Which operators carry a lower bound: 9 electrons in 6 orbitals of the radical cation of dimethyl disulfide

C₂H₆S₂⁺, the radical cation of dimethyl disulfide (SMILES CSSC, with its heavy atoms numbered from the left). Bond lengths in Å: S2–S3 2.02; S3–C4 1.80. We keep 9 electrons in 6 localized ROHF/6-31G orbitals of the doublet, and freeze the other 40. Filled in the mean field: 1 = σ(S3–C4), 2 = sp(S2), 3 = sp(S3), 4 = π(S2–S3). Half filled: 5 = π*(S2–S3). Empty: 6 = σ*(S3–C4).

Let a_p and b_p remove an up and a down electron from orbital p, and E_pq = a_p†a_q + b_p†b_q. Then H = Σ h_pq E_pq + ½ Σ (pq|rs) (E_pq E_rs − δ_qr E_ps) is defined by these rounded integrals, with h_pq = h_qp and (pq|rs) = (qp|rs) = (rs|pq). Any others are set to zero. That can drop small repulsion integrals, apart from their mean field, which we add to h. With that and the rounding, this H is only a model of the active space. Energies are in millihartree.
h11 = −3609, h22 = −3318, h33 = −3622, h44 = −3220, h55 = −3065, h66 = −2705, h12 = −19, h13 = −226, h16 = −332, h23 = 40, h26 = 6, h36 = −61, h45 = 175
(11|11) = 586, (11|22) = 214, (11|33) = 378, (11|44) = 309, (11|55) = 307, (11|66) = 514, (22|22) = 590, (22|33) = 201, (22|44) = 342, (22|55) = 345, (22|66) = 200, (33|33) = 590, (33|44) = 342, (33|55) = 345, (33|66) = 357, (44|44) = 361, (44|55) = 354, (44|66) = 281, (55|55) = 354, (55|66) = 281, (66|66) = 517
(13|13) = 25, (14|14) = 14, (15|15) = 15, (16|16) = 126, (23|23) = 2, (24|24) = 41, (25|25) = 47, (34|34) = 41, (35|35) = 47, (36|36) = 38, (45|45) = 126, (46|46) = 8, (56|56) = 10
(11|12) = −8, (11|13) = 39, (11|16) = −9, (11|23) = −3, (11|26) = 4, (11|36) = 54, (11|45) = −95, (22|12) = 3, (22|16) = 16, (22|23) = −2, (22|26) = −12, (22|45) = 128, (33|13) = −6, (33|16) = 98, (33|23) = −2, (33|26) = 5, (33|36) = −27, (33|45) = −128, (44|13) = 9, (44|16) = 53, (44|23) = −6, (44|26) = −3, (55|13) = 10, (55|16) = 51, (55|23) = −5, (55|26) = −2, (55|36) = 4, (66|12) = −7, (66|13) = 18, (66|16) = −59, (66|23) = −3, (66|26) = 6, (66|36) = 40, (66|45) = −80
(12|16) = 2, (12|36) = −2, (12|45) = 2, (13|16) = 13, (13|23) = 2, (13|36) = 28, (13|45) = −12, (14|15) = −14, (14|25) = 2, (14|34) = 12, (14|35) = −13, (14|46) = 10, (14|56) = −11, (15|24) = −2, (15|25) = −3, (15|34) = −13, (15|35) = 14, (15|46) = −10, (15|56) = 11, (16|23) = −2, (16|26) = −3, (16|36) = −11, (16|45) = −30, (23|36) = 2, (24|25) = 44, (24|34) = 2, (24|35) = −4, (24|56) = −2, (25|34) = 4, (25|35) = −6, (25|56) = −2, (26|45) = −4, (34|35) = −44, (34|46) = 7, (34|56) = −9, (35|46) = −8, (35|56) = 10, (36|45) = −8, (46|56) = −9

E₀ is the lowest energy of this finite-basis H for 9 electrons with total spin 1/2. ⟨H⟩ is linear in the moments γ_pq = ⟨E_pq⟩ and Γ(pq|rs) = ⟨E_pq E_rs⟩ − δ_qr γ_ps, the spin-free one- and two-electron reduced density matrices (RDMs). As H is real, we can take the state to be real, with γ_pq = γ_qp and Γ(pq|rs) = Γ(rs|pq) = Γ(qp|sr). Minimizing ⟨H⟩ over all values of the moments that meet a chosen set of necessary conditions is a semidefinite program, and gives a lower bound (the variational 2-RDM method, or bootstrap).

Our operators are the excitations E_pq, the triplet excitations M_pq = √6 b_p†a_q, the singlet pairs S_pq = b_q a_p + b_p a_q, the triplet pairs T_pq = √6 a_q a_p, the hole pairs S† and T†, and c_p = √2 a_p and c†. The square roots only clear fractions. Averaging a state over all directions of its spin leaves γ and Γ unchanged, so we always do so, for trial states too. Then γ and Γ determine the averages of our operators' products. Normal ordering gives
⟨M_pq†M_rs⟩ = 3δ_pr γ_qs − Γ(qp|rs) − 2Γ(qs|rp)
⟨S_pq†S_rs⟩ = Γ(pr|qs) + Γ(ps|qr)
⟨T_pq†T_rs⟩ = Γ(pr|qs) − Γ(ps|qr)
For holes, add 2δ_pq w_rs + 2δ_rs w_pq − δ_ps w_rq − δ_rq w_ps to each Γ(pq|rs), where w = δ − γ.

The N-representability conditions that we impose are:
- Sum rules, two for the number of electrons and one for the total spin: Σ γ_pp = 9, Σ_r Γ(pq|rr) = 8γ_pq and Σ Γ(pq|qp) = −24.
- Box bounds: 0 ≤ γ_pp ≤ 2, 0 ≤ Γ(pp|qq) ≤ 4, and any other γ is within ±1 and Γ within ±2.
- ⟨A†A⟩ ≥ 0 for each single operator A above.
- The square O†O has ⟨O†O⟩ ≥ 0 for every real combination O of the operators in a chosen basis, so that their moment matrix ⟨A†B⟩ is positive semidefinite. It has a block for each type of operator, and the constant 1 counts as type E. Complete blocks give the P (S, T), Q (S†, T†) and G (E, M) conditions.

This H is small enough to diagonalize, so we do that first. To make a trial state, we take the main kets of the exact lowest state, and optimize and round their amplitudes. This trial state, which we don't normalize, gives an upper bound. In its kets, pq creates the singlet pair a_p†b_q† + a_q†b_p†, pp creates a_p†b_p†, and a lone p creates a_p†.
ψ = 200|11 22 33 44 5⟩ − 18|22 33 44 66 5⟩ − 5|11 22 44 66 5⟩ − 4|13 22 44 66 5⟩ + 3|14 22 33 55 6⟩ − 3|16 22 33 55 4⟩ + 3|22 33 44 56 1⟩ − 2|11 22 35 44 6⟩ − |11 22 33 66 4⟩ − |11 22 33 66 5⟩ − |12 33 44 66 5⟩
Its energy is U ≈ −19125.870, and its correlation energy, counted from its first ket, is 14.9. The orbitals hold 1.98, 2.00, 2.00, 2.00, 1.00 and 0.02 electrons. By the gap we mean U minus the lower bound, and by a gain or loss a rise or fall of the lower bound. We also use E₀ to judge our progress and decide when to stop.

We start with all 157 operators in the basis. The bound is then −19126.838, and the gap is 0.968. Adding the T1 and T2 conditions as well, ⟨O†O + OO†⟩ ≥ 0 for every cubic O, would leave 0.149. The question is which of our operators the bound needs, if we let the gap grow to a limit of about 6.5. Choices are made before rounding, and ties or very near ties are broken arbitrarily. Gains, losses and computed bounds follow from the rounded gaps, so a very small gain or loss shows as zero. Moments, matrix entries, weights and other diagnostics are each rounded from unrounded values, so they can disagree in the last digits, or show as zero when small. Numbers are computed in floating point unless they are called proved. Proved bounds are rounded outwards, and the windows between them come from the printed numbers, as do percentages. By the minimizer we mean the optimal moments, taken near their analytic centre if they aren't unique.

Leaving aside the smallest blocks:
block | operators | gap without it | gap with no other block
E | 37 | 7.44 | 61.6
M | 36 | 2.122 | 526
S | 21 | 1.106 | 3259
S† | 21 | 32.9 | 2367
T | 15 | 0.968 | 8077
T† | 15 | 1.293 | 7863

The dual solution is a certificate: it writes ⟨H⟩ as the bound plus nonnegative terms, such as weighted squares. A term's slack is its value in ψ, so the slacks add up to the gap and show where the bound, or ψ, falls short. In a tight certificate, an operator's square can therefore have a large weight only if the operator nearly annihilates ψ. A certificate's split into squares isn't unique, so squares that we quote in different places can come from different splits.

These are some of the certificate's main squares:
weight | operator | slack
336 | E16 − 0.29 E31 + 0.17 E44 − 0.88 + … | 0.06
142 | E36 + 0.28 E26 − 0.2 E44 + 0.21 + … | 0.02
115 | S35† − 0.45 S34† + 0.39 S15† − 0.31 S14† + … | 0.08
97 | M16 − 0.36 M31 + 0.35 M66 + 0.25 M36 + … | 0.20
66 | E31 − 0.58 E44 + 0.5 E23 + 1.18 + … | 0.04
58 | S33† − 0.36 S13† + 0.34 S11† − 0.24 S26† + … | 0.003
53 | M36 − 0.53 M21 − 0.44 M23 + 0.3 M33 + … | 0.02
Since E16 puts an electron into the nearly full σ(S3–C4), it nearly annihilates ψ, and its square averages to only 0.019 there.
Since E36 puts an electron into the nearly full sp(S3), it nearly annihilates ψ, and its square averages to only 0.0021 there.

We first remove the whole of blocks T, c and c†, which leaves a gap of 0.968. We then try removing each operator in turn, and drop E12, E14, E21, E22, E23, E24, E25, E32, E42, E52, E53, E64, E66, M12, M24, M25, M26, M32, M42, M43, M52, S12, S14, S15, S16, S22, S23, S24, S25, S26, S34, S35, S36, S46, S56, S46† and T13†, which add little. That leaves a gap of 1.000. From here we remove one operator at a time. Removing an operator is like adding an infinite ε to its diagonal entry in the moment matrix. As ε grows, the bound falls at the rate Z, the operator's diagonal entry in the certificate's Gram matrix. But Z shrinks as other operators take over, at first over the range r = −Z/(dZ/dε). So Zr is a rough guide to the loss. It is usually too low, and far too low if the others can't take over fully. One extra solve gives Z and r for every operator, from the interior-point solver's Hessian on the central path at a barrier weight of gap/200. The first time, we try every removal by solving again. After that we try the four with the least Zr, five at random, and those that lost least when last tried. We take the one that loses least, and the tables show it with a random sample of the others that we tried.

Next we remove these, with the gap after each: S44 → 1.003; M53 → 1.005; E46 → 1.010; E34 → 1.014; M34 → 1.020; E43 → 1.025; E65 → 1.032; E15 → 1.036; E35 → 1.038; M35 → 1.041; E51 → 1.045; E41 → 1.046; E56 → 1.046; M22 → 1.055; S33 → 1.064; S13 → 1.073; S45 → 1.080.

With 76 operators left, the gap is 1.080. We try 11 removals, and show 7.
operator | Z | r | Zr | loss
E55 | 23 | 0.0016 | 0.037 | 0.176
M23 | 9.3 | 0.0015 | 0.014 | 0.015
M33 | 9.1 | 0.0024 | 0.022 | 0.028
M44 | 4.9 | 0.0088 | 0.043 | 0.102
S12† | 38 | 0.00074 | 0.028 | 12.07
S36† | 23 | 0.00053 | 0.012 | 136.0
T45† | 62 | 0.00018 | 0.011 | 60.0
We remove M23, which moves an electron from sp(S3) to sp(S2) and flips its spin.
The new minimizer has this moment matrix. For A = M23, B = M33 and C = M13,
⟨A†A⟩ = 3γ33 − 2Γ(22|33) − Γ(23|32) = 0.00031
⟨A†B⟩ = −3Γ(23|33) = 0.00118, ⟨B†B⟩ = 3γ33 − 3Γ(33|33) = 0.0031
⟨A†C⟩ = −2Γ(12|33) − Γ(13|32) = −0.0020, ⟨B†C⟩ = −3Γ(13|33) = −0.0115, ⟨C†C⟩ = 3γ33 − 2Γ(11|33) − Γ(13|31) = 0.057
So O = A − 0.7B − 0.1C has ⟨O†O⟩ = −0.00046, against 0.00041 in ψ.

With 75 operators left, the gap is 1.095. We try 12 removals, and show 8.
operator | Z | r | Zr | loss
E33 | 12 | 0.0021 | 0.025 | 0.027
E62 | 0.022 | 1.6 | 0.035 | 0.029
M14 | 0.35 | 0.035 | 0.012 | 0.021
M62 | 0.0066 | 4.6 | 0.030 | 0.021
S14† | 59 | 0.0055 | 0.32 | 0.586
S16† | 12 | 0.0014 | 0.017 | 0.326
S33† | 88 | 0.0044 | 0.39 | 373
T24† | 217 | 0.0012 | 0.26 | 100.1
We remove M62, which moves an electron from sp(S2) to σ*(S3–C4) and flips its spin.

Next we remove M14, which leaves a gap of 1.138.

With 73 operators left, the gap is 1.138. We try 12 removals, and show 6.
operator | Z | r | Zr | loss
E33 | 12 | 0.0021 | 0.025 | 0.027
M55 | 0.16 | 5.3 | 0.85 | 1.241
M56 | 0.82 | 0.021 | 0.017 | 0.040
S16† | 10 | 0.0015 | 0.015 | 1.758
S22† | 135 | 0.00016 | 0.022 | 357
T45† | 63 | 0.00018 | 0.011 | 60.1
We remove E33, which counts the electrons in sp(S3).

Next we remove these, with the gap after each: E13 → 1.180; E11 → 1.211.

With 70 operators left, the gap is 1.211. We try 11 removals, and show 8.
operator | Z | r | Zr | loss
E31 | 8.6 | 0.0027 | 0.023 | 0.024
E36 | 110 | 0.0028 | 0.31 | 0.154
M31 | 43 | 0.0055 | 0.24 | 0.263
M33 | 6.9 | 0.0033 | 0.023 | 0.037
M56 | 0.66 | 0.019 | 0.013 | 0.028
M64 | 0.0064 | 3.0 | 0.019 | 0.031
S26† | 13 | 0.0013 | 0.017 | 116.0
T15† | 13 | 0.019 | 0.25 | 0.390
We remove E31, which moves an electron from σ(S3–C4) to sp(S3).

With 69 operators left, the gap is 1.235. We try 10 removals, and show 7.
operator | Z | r | Zr | loss
M11 | 17 | 0.011 | 0.19 | 0.322
M15 | 0.86 | 0.018 | 0.015 | 0.027
M41 | 8.0 | 0.0022 | 0.018 | 0.024
M44 | 5.6 | 0.0084 | 0.047 | 0.079
M56 | 0.73 | 0.018 | 0.013 | 0.031
S66 | 2.9 | 0.017 | 0.049 | 0.111
T12† | 39 | 0.0010 | 0.039 | 24.48
We remove M41, which moves an electron from σ(S3–C4) to π(S2–S3) and flips its spin.
The new minimizer has Γ(11|45) = 0.030 (0.000 in ψ; coefficient −190 in ⟨H⟩, counting every term with this moment). For A = M41, B = M15, C = M56 and D = M51,
⟨A†A⟩ = 3γ11 − 2Γ(11|44) − Γ(14|41) = 0.00204
⟨A†B⟩ = −3Γ(14|15) = 0.00665, ⟨B†B⟩ = 3γ55 − 2Γ(11|55) − Γ(15|51) = 0.0360
⟨A†C⟩ = −Γ(14|56) − 2Γ(16|54) = 0.00382, ⟨B†C⟩ = −3Γ(15|65) = 0.0001, ⟨C†C⟩ = 3γ66 − 2Γ(55|66) − Γ(56|65) = 0.0294
⟨A†D⟩ = −2Γ(11|45) − Γ(14|51) = −0.0445, ⟨B†D⟩ = −3Γ(15|15) = −0.002, ⟨C†D⟩ = 3γ16 − Γ(15|56) − 2Γ(16|55) = 0.043, ⟨D†D⟩ = 3γ11 − 2Γ(11|55) − Γ(15|51) = 2.96
So O = A − 0.2B − 0.2C + 0.02D has ⟨O†O⟩ = −0.00045, against 0.0023 in ψ.

Next we remove these, with the gap after each: M15 → 1.265; M56 → 1.276; M51 → 1.280; M46 → 1.280; M64 → 1.280; M65 → 1.280; M33 → 1.318.

With 61 operators left, the gap is 1.318. We try 11 removals, and show 7.
operator | Z | r | Zr | loss
M21 | 16 | 0.00082 | 0.013 | 0.014
S11 | 0.029 | 1.0 | 0.029 | 0.041
S22† | 140 | 0.00019 | 0.027 | 377
S33† | 90 | 0.016 | 1.4 | 375
S35† | 144 | 0.014 | 2.0 | 295.2
S36† | 44 | 0.0010 | 0.044 | 160.7
T56† | 0.019 | 2.4 | 0.046 | 0.068
We remove M21, which moves an electron from σ(S3–C4) to sp(S2) and flips its spin. That makes S11† matter more: its loss rises from 87.8 to 119.8.
The new minimizer has this moment matrix. For A = M21, B = M66 and C = M11,
⟨A†A⟩ = 3γ11 − 2Γ(11|22) − Γ(12|21) = 0
⟨A†B⟩ = −Γ(12|66) − 2Γ(16|62) = −0.00090, ⟨B†B⟩ = 3γ66 − 3Γ(66|66) = 0.0040
⟨A†C⟩ = −3Γ(11|12) = −0.0005, ⟨B†C⟩ = −Γ(11|66) − 2Γ(16|61) = −0.0019, ⟨C†C⟩ = 3γ11 − 3Γ(11|11) = 0.008
So O = A + 0.3B + 0.1C has ⟨O†O⟩ = −0.00031, against 0.00045 in ψ.

Next we remove S11, which leaves a gap of 1.373.

With 59 operators left, the gap is 1.373. We try 13 removals, and show 8.
operator | Z | r | Zr | loss
M31 | 44 | 0.0064 | 0.28 | 0.472
M44 | 7.1 | 0.0088 | 0.062 | 0.103
M66 | 16 | 0.16 | 2.6 | 21.73
S66 | 1.1 | 0.063 | 0.069 | 0.109
S22† | 149 | 0.00020 | 0.030 | 384
T45† | 73 | 0.00019 | 0.014 | 64.0
T46† | 14 | 0.011 | 0.15 | 8.12
T56† | 0.019 | 2.6 | 0.049 | 0.099
We remove T56†, which puts a triplet pair into π*(S2–S3) and σ*(S3–C4).
The new minimizer has γ12 = 0.0018 (0.0009 in ψ; coefficient −38 in ⟨H⟩). For A = T24†, B = T14† and C = T56†,
⟨A†A⟩ = 6 − 3γ22 − 3γ44 + Γ(22|44) − Γ(24|42) = 0
⟨A†B⟩ = −3γ12 + Γ(12|44) − Γ(14|42) = 0, ⟨B†B⟩ = 6 − 3γ11 − 3γ44 + Γ(11|44) − Γ(14|41) = 0.0010
⟨A†C⟩ = Γ(25|46) − Γ(26|45) = −0.048, ⟨B†C⟩ = Γ(15|46) − Γ(16|45) = −0.055, ⟨C†C⟩ = 6 − 3γ55 − 3γ66 + Γ(55|66) − Γ(56|65) = 2.96
So O = A + 0.7B + 0.03C has ⟨O†O⟩ = −0.0020, against 0.0011 in ψ.

With 58 operators left, the gap is 1.472. We try 11 removals, and show 7.
operator | Z | r | Zr | loss
E45 | 12 | 0.0037 | 0.044 | 17.25
M44 | 7.3 | 0.0092 | 0.067 | 0.102
M54 | 0.046 | 2.4 | 0.11 | 0.122
S66 | 1.2 | 0.062 | 0.074 | 0.108
S22† | 138 | 0.00020 | 0.028 | 387
T25† | 147 | 0.00020 | 0.029 | 717
T45† | 74 | 0.00020 | 0.015 | 64.0
We remove M44, which flips the spin in π(S2–S3).
The new minimizer has γ45 = 0.013 (0.000 in ψ; coefficient 350 in ⟨H⟩) and Γ(14|51) = −0.015 (−0.001 in ψ; coefficient −28 in ⟨H⟩). For A = M11, B = M44, C = M45 and D = M13,
⟨A†A⟩ = 3γ11 − 3Γ(11|11) = 0.0063
⟨A†B⟩ = −Γ(11|44) − 2Γ(14|41) = −0.0067, ⟨B†B⟩ = 3γ44 − 3Γ(44|44) = 0.0068
⟨A†C⟩ = −Γ(11|45) − 2Γ(14|51) = 0.0036, ⟨B†C⟩ = 3γ45 − 3Γ(44|45) = 0.0015, ⟨C†C⟩ = 3γ55 − 2Γ(44|55) − Γ(45|54) = 0.007
⟨A†D⟩ = 3γ13 − 3Γ(11|13) = 0.013, ⟨B†D⟩ = −Γ(13|44) − 2Γ(14|43) = −0.001, ⟨C†D⟩ = −Γ(13|54) − 2Γ(14|53) = 0.001, ⟨D†D⟩ = 3γ33 − 2Γ(11|33) − Γ(13|31) = 0.06
So O = A + 0.8B − 0.5C − 0.2D has ⟨O†O⟩ = −0.0054, against 0.0037 in ψ.

With 57 operators left, the gap is 1.574. We try 15 removals, and show 6.
operator | Z | r | Zr | loss
E44 | 11 | 0.0062 | 0.068 | 2.04
M54 | 0.072 | 3.7 | 0.27 | 0.382
S55 | 2.2 | 0.034 | 0.075 | 0.100
S22† | 138 | 0.00021 | 0.029 | 386
S36† | 42 | 0.0014 | 0.059 | 160.7
T16† | 96 | 0.022 | 2.1 | 68.4
We remove S55, which takes a singlet pair from π*(S2–S3).
The new minimizer has Γ(56|56) = −0.045 (0.00 in ψ; coefficient 10 in ⟨H⟩), Γ(55|55) = 0.006 and Γ(66|66) = 0.02. For O = S55 + 0.8 S66,
⟨O†O⟩ = 2Γ(55|55) + 1.28Γ(66|66) + 3.2Γ(56|56) = 0.012 + 0.026 − 0.144 = −0.106, against 0.030 in ψ.

Next we remove S66, which leaves a gap of 1.674.

With 55 operators left, the gap is 1.674. We try 12 removals, and show 7.
operator | Z | r | Zr | loss
E45 | 18 | 0.0035 | 0.063 | 17.28
E62 | 0.064 | 2.1 | 0.13 | 0.169
M31 | 37 | 0.010 | 0.37 | 0.582
S22† | 131 | 0.00019 | 0.025 | 386
S34† | 139 | 0.0024 | 0.33 | 407
T24† | 157 | 0.00020 | 0.031 | 685
T45† | 78 | 0.00022 | 0.017 | 64.0
We remove E62, which moves an electron from sp(S2) to σ*(S3–C4).

Next we remove M54, which leaves a gap of 2.197.

With 53 operators left, the gap is 2.197. We try 12 removals, and show 5.
operator | Z | r | Zr | loss
M11 | 13 | 0.012 | 0.16 | 0.340
M16 | 93 | 0.054 | 5.0 | 14.19
M36 | 72 | 0.010 | 0.72 | 0.84
S15† | 32 | 0.030 | 1.0 | 22.47
T45† | 74 | 0.00030 | 0.022 | 64.0
We remove M11, which flips the spin in σ(S3–C4).
The new minimizer has Γ(11|13) = −0.0006 (0.0008 in ψ; coefficient 78 in ⟨H⟩). For A = M11, B = M31 and C = M13,
⟨A†A⟩ = 3γ11 − 3Γ(11|11) = 0
⟨A†B⟩ = −3Γ(11|13) = 0.002, ⟨B†B⟩ = 3γ11 − 2Γ(11|33) − Γ(13|31) = 0.004
⟨A†C⟩ = 3γ13 − 3Γ(11|13) = 0.017, ⟨B†C⟩ = −3Γ(13|13) = −0.012, ⟨C†C⟩ = 3γ33 − 2Γ(11|33) − Γ(13|31) = 0.06
So O = A − 0.6B − 0.3C has ⟨O†O⟩ = −0.010, against 0.0060 in ψ.

With 52 operators left, the gap is 2.537. We try 12 removals, and show 7.
operator | Z | r | Zr | loss
M13 | 4.3 | 0.052 | 0.22 | 0.384
M31 | 51 | 0.031 | 1.6 | 1.05
M63 | 0.11 | 4.0 | 0.44 | 0.68
S22† | 133 | 0.00026 | 0.035 | 386
T24† | 158 | 0.00031 | 0.049 | 684
T25† | 146 | 0.00033 | 0.048 | 716
T45† | 70 | 0.00037 | 0.026 | 64.0
We remove M13, which moves an electron from sp(S3) to σ(S3–C4) and flips its spin. That makes the constant matter more: its loss rises from 4.05 to 46.2.
The new minimizer has Γ(13|13) = 0.0067 (0.0044 in ψ; coefficient 25 in ⟨H⟩). For A = M31 and B = M13,
⟨A†A⟩ = 3γ11 − 2Γ(11|33) − Γ(13|31) = 0.0021
⟨A†B⟩ = −3Γ(13|13) = −0.020, ⟨B†B⟩ = 3γ33 − 2Γ(11|33) − Γ(13|31) = 0.057
So O = A + 0.3B has ⟨O†O⟩ = −0.0048, against 0.0011 in ψ.

Next we remove these, with the gap after each: E63 → 3.46; M31 → 4.07; M55 → 5.36.

Every removal that we try now would take the gap past our limit, so we stop. A check of all the removals shows that the cheapest, of M36, would raise it to 6.79. We end with these 48 operators, for which the bound is −19131.23 and the gap is 5.36:
Block E: 1, E16, E26, E36, E44, E45, E54, E55, E61
Block M: M16, M36, M45, M61, M63, M66
Block S†: all but S46†
Block T†: all but T13† and T56†

Losses don't add. Two operators that can stand in for each other lose more together than the sum, and two that need each other lose less. We try a random 40 of the 698 pairs that share an orbital or a block. These are the three that lose most relative to the sum, the two that lose least, and three more at random:
A | B | without A | without B | without both
E16 | E26 | 75.1 | 141.9 | 157.0
E16 | T36† | 75.1 | 108.9 | 295
E26 | T25† | 141.9 | 715 | 833
E36 | M16 | 215.0 | 149.5 | 370
S11† | T14† | 567 | 91.8 | 823
S14† | S33† | 247.4 | 812 | 1165
S23† | S55† | 217.3 | 447 | 641
T14† | T46† | 91.8 | 77.0 | 127.9

The sum-of-squares certificate for the conditions that we chose, rounded to rational numbers and verified in exact arithmetic, proves E₀ ≥ −19131.24. These are some of its main squares:
weight | operator | slack
217 | S35† + 0.25 S15† + 0.04 S56† + … | 0.1
159 | E16 − 0.35 E45 + 0.19 E26 + 0.3 + … | 0.6
157 | S33† + 0.26 S13† − 0.22 S36† + 0.09 S55† + … | 0.1
139 | S16† − 0.29 S11† + 0.2 S36† − 0.14 S26† + … | 0.4
116 | M16 + 0.37 M66 − 0.13 M36 − 0.1 M61 + … | 0.4
49 | M36 + 0.13 M45 + 0.08 M66 − 0.04 M63 + … | 0.1
To see why M16 and M61 go together, note that M16|22 33 44 66 5⟩ = −M61|11 22 33 44 5⟩. These kets have amplitudes −18 and 200 in ψ, so they cancel in M16 − 0.09 M61. Its square averages to 0.0039 in ψ, against 0.052 for M16 alone.
Note that M36|11 22 44 66 5⟩ = −M63|11 22 33 44 5⟩. These kets have amplitudes −5 and 200 in ψ, so they cancel in M36 − 0.025 M63. Its square averages to 0.0027 in ψ, against 0.0064 for M36 alone.

With the trial state, we have proved −19131.24 ≤ E₀ ≤ −19125.86, a window of 5.38, or 36% of ψ's correlation energy. Our earlier diagonalization gave E₀ ≈ −19126.00, so the lower bound is off by 5.24 and the upper by 0.14.